Temple's bound for H₈⁷⁺ as a piece of the face-centred cubic lattice

Nuclei 1–8, each of charge 1, are fixed at (0,1,0), (0,2,1), (1,0,0), (1,2,0), (1,3,1), (2,0,1), (2,1,0) and (3,1,1), in units of 3/√2. An electron in ℝ³, at distances r₁, …, r₈ from them, has H = −½Δ − 1/r₁ − … − 1/r₈ in atomic units. We enclose its ground energy E from a trial function's mean ⟨H⟩ and variance σ².

Bounds are rounded outwards (lower ones down, upper ones up), and gaps come from the printed numbers. Each basis's ⟨H⟩ and Eckart's numerator are rounded up, and ρ and Eckart's denominator down.

The point group Cs makes the sites within {1,3}, {2,6}, {4,7} and {5,8} equivalent. The distances, which the sums use unrounded, are
site | to 1 | to 2 | to 3 | to 4 | to 5 | to 6 | to 7 | to 8 | others' charge/distance, summed | ⟨H⟩ in its 1s orbital
1 | 0 | 3 | 3 | 3 | 5.20 | 5.20 | 4.24 | 6.71 | 1.77 | −2.26
2 | 3 | 0 | 5.20 | 3 | 3 | 6 | 5.20 | 6.71 | 1.70 | −2.19
4 | 3 | 3 | 4.24 | 0 | 3 | 5.20 | 3 | 5.20 | 1.95 | −2.44
5 | 5.20 | 3 | 6.71 | 3 | 0 | 6.71 | 5.20 | 6 | 1.52 | −2.01

The ground state has no node, so the group leaves it unchanged, and all trial functions below are invariant too. If ρ is at most the next level of that symmetry, then ⟨(H−E)(H−ρ)⟩ ≥ 0, so E ≥ ⟨H⟩ − σ²/(ρ − ⟨H⟩) once ⟨H⟩ < ρ. Birman–Schwinger with N Sturmian shells on each of the 8 sites and a bounded tail certifies these floors under the first three such levels:
N | lowest | second | third | time
2 | −5.56 | −5.56 | −5.56 | 30 ms
4 | −3.05 | −2.96 | −2.94 | 60 ms
6 | −2.69 | −2.44 | −2.37 | 0.3 s
8 | −2.64 | −2.34 | −2.24 | 1.2 s
9 | −2.633 | −2.327 | −2.222 | 2.3 s
So take ρ = −2.33.

As a first trial function u, add up
4e^(−0.6rᵢ²) for i = 1,3;
3e^(−0.6rᵢ²) for i = 2,6;
e^(−0.08rᵢ²) + 10e^(−0.6rᵢ²) for i = 4,7;
e^(−0.6rᵢ²) for i = 5,8.
With T = −½Δ and V = T − H, normalized u has ⟨T⟩ = 0.415, ⟨V⟩ = 2.915, ‖Tu‖² = 0.561, 2⟨Tu,Vu⟩ = 3.101 and ⟨V²⟩ = 9.232. So ⟨H⟩ is in [−2.500, −2.499] and σ² = ‖Hu‖² − ⟨H⟩² ≈ 0.561 − 3.101 + 9.232 − 6.249, from unrounded integrals, is at most 0.443, which gives E ≥ −2.500 − 0.443/0.169 ≥ −5.13.

Now give each site Gaussians with exponents 0.015×2.5ʲ, j = 0–31 for s, 1–10 for p, 1–6 for d and 2–4 for f, and keep their combinations of that symmetry; the interval integrals take 60 s. Temple uses the Ritz vector, and Lehmann's bound is Temple's maximized over the basis, which grows in j or in angular momentum, whichever gives the smaller σ². The split is the percentage of σ² within 0.15 of a site, from 0.15 to 1.5, and beyond 1.5 (uncertified).
basis | size | ⟨H⟩ | σ² ≤ | split | Temple | Lehmann | its gap/(−E)
s, j≤3 | 16 | −2.499 | 0.311 | 31/50/19 | −4.34 | −4.26 | 67%
sp, j≤3 | 52 | −2.558 | 0.227 | 37/53/10 | −3.56 | −3.46 | 34%
sp, j≤6 | 100 | −2.615 | 0.186 | 85/13/2 | −3.27 | −3.12 | 19%
sp, j≤10 | 164 | −2.617 | 0.0432 | 88/4/8 | −2.77 | −2.76 | 5.5%
sp, j≤15 | 184 | −2.6173 | 0.00890 | 47/17/36 | −2.649 | −2.646 | 1.1%
spd, j≤15 | 304 | −2.6197 | 0.00451 | 91/4/5 | −2.636 | −2.635 | 0.58%
spd, j≤20 | 324 | −2.61971 | 0.000844 | 51/23/26 | −2.6227 | −2.6223 | 0.099%
spdf, j≤20 | 408 | −2.61979 | 0.000465 | 89/5/6 | −2.6214 | −2.6214 | 0.061%
spdf, j≤25 | 428 | −2.619799 | 9.93×10⁻⁵ | 48/24/28 | −2.62015 | −2.62008 | 0.011%
spdf, j≤31 | 452 | −2.619799 | 6.04×10⁻⁵ | 15/40/45 | −2.62001 | −2.61995 | 0.0058%
In the last row Temple's bound is 6.04×10⁻⁵/0.290 ≈ 0.00021 under ⟨H⟩, and beats the Sturmian floor −2.633.

Raising the top exponent from 13970 to 1.4×10⁶ divides σ² by 5.3 and lifts Temple's bound by 0.013, while the unrounded ⟨H⟩ moves by 1×10⁻⁸. A missing cusp costs variance in proportion to (charge × ψ)² at the site. The best ψ has |ψ| = 0.15 at {1,3}, |ψ| = 0.10 at {2,6}, |ψ| = 0.31 at {4,7} and |ψ| = 0.044 at {5,8}, which, counting every site, predicts shares of 17%, 8%, 74% and 1%; within 0.15 of the sites, the row spd, j≤15 has 18%, 8%, 73% and 1%.

Leaving out some of the 452 functions moves the two unrounded bounds as follows:
left out | ⟨H⟩ rises by | Lehmann falls by
j>10 | 1.0×10⁻⁵ | 0.12
exponents up to 0.0375 | 7.6×10⁻⁷ | 1.0×10⁻⁵
p | 0.0021 | 0.024
d | 0.0012 | 0.0065
f | 8.1×10⁻⁵ | 0.00093
those on {1,3} | 0.0092 | 0.0085
those on {2,6} | 0.0038 | 0.013
those on {4,7} | 0.043 | 0.068
those on {5,8} | 0.00076 | 0.0033

The second level's floor from N = 4, −2.96, is under E itself and can't serve as ρ. With ρ = −2.44 from N = 6, Temple's last gap would be 0.00034 in place of 0.00021. Ignoring symmetry, ρ couldn't exceed the first excited level, about −2.447 (uncertified), which would widen the gap at least 1.6-fold. Lehmann's method with two levels under ρ = −2.23 gives E ≥ −2.61991. Its floor for the second level of this symmetry, with the second Ritz value, puts that level in [−2.30277, −2.30220], which is [0.31702, 0.31771] above E. By Eckart's inequality, at most (⟨H⟩ − E)/(ρ − E) ≤ 0.00012/0.289 ≤ 0.00042 of the last Ritz vector's squared norm lies outside the true state. Altogether −2.61991 ≤ E ≤ −2.619799.